20 spin-polarized electrons on Haldane's sphere at 2l = 25 with V₁ and V₃ repulsion

N = 20 spin-polarized electrons share the 26 orbitals of one Landau level on a sphere, a finite shell with l = 25/2. That is the value 2l = (5/4) N of the conjugate Laughlin ν = 4/5 state. With n_m the number of pairs of angular momentum 2l − m (m odd), and Haldane's pseudopotentials V_m as coefficients,
H = n₁ + n₃.
Bound the ground-state energy E.

After allowing for any numerical error, bounds are rounded outwards (lower ones down, upper ones up), and the certificate's constant down. Gaps come from the printed numbers.

The 13 numbers n_m ≥ 0 sum to 190. Spread evenly over the pair states they give 54.9538, the mean energy of all 230,230 states. The occupations 01111111111000011111111110 of the L_z orbitals give E ≤ 52.1321. An unrestricted determinant (0.1 s) gives E ≤ 51.5682. The best vector in 5,444 occupation states (2 s) gives E ≤ 50.6154. Gaps to the best upper bound are given as shares of the 4.3384 gained below that mean.

Minimizing ⟨H⟩ over mean n_m, under conditions that every state obeys, bounds E from below. The rank-k density multipole has the square G_k = 20 + 2 Σ R_k(m) n_m ≥ 0, where the 6j symbol in R_k(m) = 26(−1)^m{25/2 25/2 25−m; 25/2 25/2 k} makes it a polynomial in x = (25 − m)(26 − m)/337.5 − 1: R₁ = x, R₂ = (675 x² + 2 x − 225)/448. The six holes form h_m = n_m − (7/13) w_m ≥ 0 pairs in a channel of w_m states, so n₁ ≥ 343/13, n₃ ≥ 315/13, n₅ ≥ 287/13 and so on.
The G_k with k ≤ 1 leave the bound at the trivial 0.
With G₁ and G₂ alone, the minimum 2.8750 has n₁ = 2.875, n₅ ≈ 140.54 and n₂₅ ≈ 46.59, where R₂ ≈ 0.413, −0.411, 1.000 and G₁ = G₂ = 0. Dually, with rounded multipliers, every V_m ≥ 0.0937 + 0.7938 R₁ + 0.7000 R₂, and Σ R_k n_m ≥ −10, so E ≥ 190·0.0937 − 10·1.4938 ≥ 2.8650.
With G₁, …, G₃ alone, the minimum 26.9237 has n₁ ≈ 26.92, n₅ ≈ 86.28, n₁₅ ≈ 74.43 and n₁₇ ≈ 2.37, where R₃ ≈ 0.025, −0.340, 0.252, −0.031 and G₁ = G₂ = G₃ = 0. Dually, again with rounded multipliers, every V_m ≥ 0.2268 + 0.6334 R₁ + 0.6599 R₂ + 0.3248 R₃, so E ≥ 190·0.2268 − 10·1.6181 ≥ 26.9110.
With G₁, …, G₄ alone, the minimum 28.9919 has n₁ ≈ 28.99, n₅ ≈ 78.44, n₁₃ ≈ 56.58, n₁₅ ≈ 14.38 and n₂₅ ≈ 11.60, where R₄ ≈ −0.277, 0.152, −0.341, −0.431, 1.000 and G₁ = G₂ = G₃ = G₄ = 0.
With G₁, …, G₈ alone, the minimum 40.7711 has n₁ ≈ 29.54, n₃ ≈ 11.23, n₅ ≈ 46.33, n₉ ≈ 42.14, n₁₁ ≈ 19.29, n₁₅ ≈ 0.975, n₁₇ ≈ 31.47 and n₂₅ ≈ 9.03, where R₈ ≈ −0.284, 0.094, −0.242, 0.048, −0.296, 0.326, 0.092, 1.000 and G₁ = G₂ = G₃ = G₅ = G₆ = G₇ = G₈ = 0.
Each row gives the bound, and the multipole that its minimum violates most, both from unrounded n_m.
conditions | E ≥ | gap | worst multipole | time
G_k, k ≤ 1 | 0.0000 | 1167% | G₂ = −164 | <1 ms
G_k, k ≤ 2 | 2.8750 | 1100% | G₃ = −169 | <1 ms
G_k, k ≤ 3 | 26.9237 | 546% | G₇ = −84 | 1 ms
G_k, k ≤ 4 | 28.9919 | 498% | G₇ = −106 | 1 ms
G_k, k ≤ 5 | 28.9919 | 498% | G₇ = −106 | 2 ms
G_k, k ≤ 6 | 28.9919 | 498% | G₇ = −106 | 2 ms
G_k, k ≤ 8 | 40.7711 | 227% | G₉ = −45 | 2 ms
G_k, k ≤ 10 | 44.2196 | 147% | G₁₃ = −27 | 3 ms
G_k, k ≤ 12 | 44.2196 | 147% | G₁₃ = −27 | 6 ms
G_k, k ≤ 16 | 45.0493 | 128% | G₁₉ = −13 | 10 ms
G_k, k ≤ 20 | 45.3211 | 122% | all ≥ 0 | 10 ms
all G_k, holes | 50.6153 | 0.0023% | all ≥ 0 | 30 ms

A rounded certificate for the full linear program subtracts
h₁ + h₃
from H, leaving the constant 50.6153846 and pair energies ≥ 0.0000000. So E ≥ 0 + 50.6153846 ≥ 50.6153.

In all, 50.6153 ≤ E ≤ 50.6154.

The mean n_m for m ≤ 19 at each optimum, and the structure factor from all the unrounded n_m (uncertified):
m | x | spread evenly | linear program | best trial
1 | 0.78 | 28.65 | 26.38 | 26.38
3 | 0.50 | 26.31 | 24.23 | 24.23
5 | 0.24 | 23.97 | 30.42 | 26.69
7 | 0.01 | 21.63 | 19.92 | 22.93
9 | −0.19 | 19.29 | 17.77 | 19.56
11 | −0.38 | 16.95 | 15.62 | 16.79
13 | −0.54 | 14.62 | 13.46 | 14.37
15 | −0.67 | 12.28 | 15.65 | 12.22
17 | −0.79 | 9.94 | 9.15 | 10.01
19 | −0.88 | 7.60 | 8.34 | 7.74
G_k/20 for k = 1, …, 12, linear program: 0, 0.21, 0, 0.31, 0.71, 0.34, 0, 0.20, 0.31, 0.47, 0.58, 0.19.
Best trial: 0.00, 0.03, 0.19, 0.50, 0.42, 0.25, 0.19, 0.26, 0.34, 0.38, 0.36, 0.29.

With the same H and other fluxes:
2l | E ≥ | E ≤
23 | 57.3333 | 57.3334
24 | 54.0000 | 54.0001
25 | 50.6153 | 50.6154
26 | 47.1851 | 48.4725
The cusp E(24) + E(26) − 2E(25) lies between −0.0457 and 1.2420, which leaves its sign open.